Lowest level of a quantum-well structure with 150 meV barriers

In this cross-section the outer rectangles reach to infinity. The inner columns are 4, 4 and 5 nm wide, and the inner rows, from the top, 8 and 8 nm high.

  1   [2]   3    4    5
  6   [7]  [8]  [9]  10
 11  [12]  13  [14]  15
 16  [17]  18   19   20

Brackets mark the well material, with V = 0 and effective mass m = 0.067. Elsewhere V = 150 meV and m = 0.084. Bound the lowest level E of −∇·c∇ + V in the plane, where c = (38.1/m) meV·nm², and its binding energy below the continuum of the quantum wells. Where is the coarse lower bound's slack?

Bounds, including those on the binding energy, are rounded outwards (lower ones down, upper ones up). Gaps and binding energies come from the printed bounds.

In meV and nm, c = 568.7 in the well and 453.6 outside. Motion along any one column or row costs at least that line's one-dimensional lowest level ε.

line | well widths | ε ≥
column 1, 6, 11, 16 | no well | 150
column 2, 7, 12, 17 | unbounded | 0
column 3, 8, 13, 18 | 8 nm | 36.1
column 4, 9, 14, 19 | 16 nm | 13.4
column 5, 10, 15, 20 | no well | 150
row 1, 2, 3, 4, 5 | 4 nm | 75.2
row 6, 7, 8, 9, 10 | 13 nm | 18.5
row 11, 12, 13, 14, 15 | 4 nm and 5 nm | 58.7
row 16, 17, 18, 19, 20 | 4 nm | 75.2

The outermost lines put the continuum's edge between 75.2316 and 75.2317. With ε as the potential along the other axis, and the smaller c throughout, the adiabatic bound is E ≥ 35.5 by columns and 39.0 by rows. Hard walls around a 13×8 nm rectangle give E ≤ 568.7×233π²/10816 ≤ 121.0, too high to show binding.

Hersch's method gives each shared border its own number p, and adds p∫ψ² over that border to the energy on one side and −p∫ψ² on the other, which changes nothing in total. Each rectangle then separates into intervals with these Robin coefficients at their ends (c∂ψ/∂n + pψ = 0), and E is at least the lowest rectangle's level. The table gives each interval's two coefficients and its ground state, with rounded constants and coordinates measured within the rectangle, and adds up the exact levels, each rounded down.

rectangle | x ends: ground state | y ends: ground state | level ≥
1 | (open, −212): exp(0.467x) | (−56, open): exp(−0.123y) | 150 − 99.1 − 7.0 = 43.9
2 | (212, 96): cos(0.330x − 0.85) | (−102, open): exp(−0.179y) | 61.8 − 18.3 = 43.5
3 | (−96, 32): cosh(0.247(4−x) + 0.29) | (−188, open): exp(−0.414y) | 150 − 27.7 − 78.0 = 44.3
4 | (−32, 158): sin(0.145(5−x) + 0.39) | (−228, open): exp(−0.503y) | 150 + 9.4 − 114.7 = 44.7
5 | (−158, open): exp(−0.348x) | (−152, open): exp(−0.335y) | 150 − 55.1 − 51.0 = 43.9
6 | (open, −230): exp(0.507x) | (50, 56): cos(0.159y − 0.61) | 150 − 116.7 + 11.4 = 44.7
7 | (230, −34): sin(0.205x + 0.47) | (96, 102): cos(0.187y − 0.73) | 23.7 + 19.9 = 43.6
8 | (34, 26): cos(0.159x − 0.36) | (148, 188): cos(0.228y − 0.85) | 14.4 + 29.4 = 43.8
9 | (−26, 234): sin(0.182(5−x) + 0.42) | (78, 228): sin(0.209(8−y) + 0.48) | 18.7 + 24.8 = 43.5
10 | (−234, open): exp(−0.516x) | (30, 152): sin(0.179(8−y) + 0.49) | 150 − 120.8 + 14.5 = 43.7
11 | (open, −216): exp(0.476x) | (106, −50): sinh(0.0885y + 0.40) | 150 − 102.9 − 3.6 = 43.5
12 | (216, 84): cos(0.323x − 0.87) | (130, −96): sinh(0.165y + 0.91) | 59.4 − 15.5 = 43.9
13 | (−84, −112): cosh(0.357x − 0.58) | (84, −148): cosh(0.327y + 0.64) | 150 − 57.8 − 48.6 = 43.6
14 | (112, 222): cos(0.300x − 0.58) | (254, −78): sinh(0.113y + 0.26) | 51.0 − 7.2 = 43.8
15 | (−222, open): exp(−0.489x) | (178, −30): sin(0.0883y + 0.22) | 150 − 108.7 + 3.5 = 44.8
16 | (open, −192): exp(0.423x) | (open, −106): exp(0.234y) | 150 − 81.3 − 24.8 = 43.9
17 | (192, 170): cos(0.361x − 0.75) | (open, −130): exp(0.229y) | 74.0 − 29.8 = 44.2
18 | (−170, −104): cosh(0.447(4−x) − 0.57) | (open, −84): exp(0.185y) | 150 − 90.5 − 15.6 = 43.9
19 | (104, 126): cos(0.288x − 0.67) | (open, −254): exp(0.560y) | 150 + 37.6 − 142.3 = 45.3
20 | (−126, open): exp(−0.278x) | (open, −178): exp(0.392y) | 150 − 35.1 − 69.9 = 45.0

Hence E ≥ 43.5, set by rectangles 2, 9 and 11. Subdividing tightens this. Each row below uses the optimal p on its grid for the lower bound, and Rayleigh–Ritz with piecewise biquadratic functions for the upper one. Those end in exponential tails.

parts per inner side | per open side | numbers p | lower | upper | gap/binding | time
1 | 1 | 31 | 43.81 | 45.92 | 6.9% | 10 ms
2 | 2 | 142 | 44.25 | 44.74 | 1.6% | 30 ms
4 | 4 | 604 | 44.45 | 44.57 | 0.39% | 80 ms
8 | 8 | 2488 | 44.525 | 44.553 | 0.091% | 0.4 s
16 | 17 | 10676 | 44.5446 | 44.5513 | 0.022% | 2.2 s

It binds by 30.6803 to 30.6871 meV (the table divides by the first), where the adiabatic bound allows 36.3 and the certificate 31.8.

With undivided rectangles, the best p makes all 20 levels equal, and their Lagrange multipliers act as probabilities. On the best trial state the 20 inequalities have a total slack of 44.5513 − 43.81 ≈ 0.74. The shares, uncertified, are:

rectangle | multiplier | trial probability | slack
8 | 31.6% | 31.4% | 10.8%
9 | 23.2% | 23.9% | 13.3%
7 | 18.1% | 18.7% | 7.8%
14 | 7.8% | 7.2% | 12.2%
12 | 4.0% | 4.0% | 7.9%
13 | 3.4% | 3.8% | 16.4%
2 | 4.0% | 3.2% | 10.7%
3 | 2.0% | 2.0% | 16.8%
6 | 1.6% | 1.7% | 0.1%
10 | 1.3% | 1.4% | 0.3%
4 | 0.8% | 0.9% | 0.6%
15 | 0.7% | 0.6% | 0.3%
11 | 0.5% | 0.5% | 0.3%
1 | 0.6% | 0.4% | 0.9%
18 | <0.1% | <0.1% | 0.8%
the other five together | 0.4% | 0.3% | 0.8%